Moment bounds for a linear bridge between formally t₂g² and t₂g⁵ ions

The cluster has eight orbitals and 11 electrons, with model parameters in eV:
- ion A: orbitals xz, yz and xy at ε = 1.8, with xy raised by 0.5; U = 4, J = 0.8
- ligand L: orbitals x and y at ε = −6; U = 3, J = 0.6
- ion B: orbitals xz, yz and xy at ε = −7.5, with xy raised by 0.5; U = 4, J = 0.8
Each atom has Σ εᵢnᵢ + U Σ nᵢ↑nᵢ↓, plus Kanamori's (U − 5J/2)nᵢnⱼ − 2J Sᵢ·Sⱼ + J(c†ᵢ↑c†ᵢ↓cⱼ↓cⱼ↑ + h.c.) for each pair of its orbitals. The hopping −t Σσ (c†ᵢσ cⱼσ + h.c.) has t = 0.6 for A(xz)–L(x), A(yz)–L(y), B(xz)–L(x) and B(yz)–L(y).

E(S) is this finite model's lowest energy with total spin S, measured from −19.8 eV, the rounded minimum without hopping. Do high-degree operators on single atoms or bilinears between atoms give the better lower bound?

Bounds are rounded outwards (lower ones down, upper ones up). Gaps and percentages come from the printed numbers, and those marked ≤ are rounded up.

Writing n(s) for n electrons with spin s, the interacting atoms have these lowest energies at and near their fillings:
- A: 1(1/2) at 1.8; 2(0) at 6.8; 2(1) at 5.2; 3(1/2) at 12.957; 3(3/2) at 10.7
- L: 2(0) at −9.6; 2(1) at −10.8; 3(1/2) at −12; 4(0) at −12
- B: 4(0) at −14.546; 4(1) at −15.9; 5(1/2) at −13; 6(0) at −8

Without hopping, a lowest state has 2(1) on A, 4(0) on L and 5(1/2) on B, at 5.2 − 12 − 13. With it, numerical eigenvectors give E(1/2) ≤ −0.08863, E(3/2) ≤ −0.08876 and E(5/2) ≤ 2.4148. For certified lower bounds we minimize ⟨H⟩ over symmetric moments that make ⟨X†Y⟩ positive semidefinite for X and Y in one list for the whole cluster, in a state annihilated by Σnᵢ − 11, by the total Sᶻ − S and S⁺, and by operators that lead to an impossible sector. The list always has 1, c, c† and the bilinears within each atom.

One route adds the bilinears between atoms, which gives the D, Q and G conditions. The other makes each interacting atom's density matrix positive, and adds the spin-½ parts of its cubic operators c†cc and quintic ones c†c†ccc, with adjoints, in which just one orbital, a hopping one, appears an odd number of times. For example, with A's orbitals numbered in order, the commutator of c₁↑ with that atom's energy is 1.8c₁↑ + 4n₁↓c₁↑ + 1.6n₂↑c₁↑ + 2.4n₂↓c₁↑ − 0.8S⁻₂c₁↓ + 0.8c†₁↓c₂↓c₂↑ + 1.6n₃↑c₁↑ + 2.4n₃↓c₁↑ − 0.8S⁻₃c₁↓ + 0.8c†₁↓c₃↓c₃↑. Spin dressing adds Sᶻc↑ + S⁻c↓, with an ion's spin and another atom's hopping electron.

constraints | moments for each S | seconds | E(1/2) ≥ | E(3/2) ≥ | gap/|E(1/2)|
atomic density matrices | 235, 235 | 0.6 | −0.1683 | −0.0954 | 90%
those + cubic | 517, 517 | 1.4 | −0.1072 | −0.08878 | 21%
those + cubic + quintic | 2659, 2659 | 52 | −0.1071 | −0.08878 | 21%
DQG | 366, 366 | 0.8 | −0.08877 | −0.08878 | 0.16%
DQG + atomic density matrices | 445, 445 | 1.6 | −0.08869 | −0.08877 | 0.068%
both routes | 2797, 2797 | 55 | −0.08865 | −0.08877 | ≤0.03%
both + spin dressing | 3209, 3209 | 76 | −0.08864 | −0.08877 | ≤0.02%

For the doublet, which hopping takes down to −0.0886 eV, DQG ends within 0.14 meV, while the atomic route leaves 18.47 meV. These are some uncertified optimal moments for S = 1/2, each rounded on its own, where a hop is Σσ (c†c + h.c.).

mean of | first row | with cubic | DQG | last row | trial state, symmetrized
electrons in A(xz) | 1.000 | 1.004 | 1.005 | 1.005 | 1.005
electrons in A(xy) | 0.000 | 0.0001 | 0.0002 | 0.0002 | 0.0002
electrons in L(x) | 1.980 | 1.991 | 1.994 | 1.994 | 1.994
electrons in B(xz) | 1.972 | 1.999 | 2.000 | 2.000 | 2.000
electrons in B(xy) | 1.096 | 1.010 | 1.000 | 1.000 | 1.000
spin squared on A | 2.000 | 1.989 | 1.986 | 1.986 | 1.986
spin squared on B | 0.721 | 0.744 | 0.750 | 0.750 | 0.750
hop A(xz)–L(x) | 0.280 | 0.181 | 0.147 | 0.147 | 0.147
hop L(x)–B(xz) | 0.047 | 0.004 | 0.001 | 0.001 | 0.001
spin product of A and B | −0.988 | −0.988 | −0.995 | −0.994 | −0.994

Scaling every hopping changes the comparison as follows.

S | factor | E(S) ≤ | with cubic | gap | DQG | gap
1/2 | 0.25 | −0.005535 | −0.00647 | 17% | −0.005541 | ≤0.11%
1/2 | 0.5 | −0.022143 | −0.0261 | 18% | −0.022165 | 0.099%
1/2 | 2 | −0.3551 | −0.536 | 51% | −0.3568 | 0.48%
1/2 | 4 | −3.8588 | −4.138 | 7.2% | −3.8857 | 0.70%
3/2 | 0.25 | −0.005535 | −0.005537 | ≤0.04% | −0.005537 | ≤0.04%
3/2 | 0.5 | −0.022152 | −0.022154 | ≤0.01% | −0.022154 | ≤0.01%
3/2 | 2 | −0.35722 | −0.35736 | 0.039% | −0.35730 | 0.022%
3/2 | 4 | −2.6080 | −2.831 | 8.6% | −2.6107 | 0.10%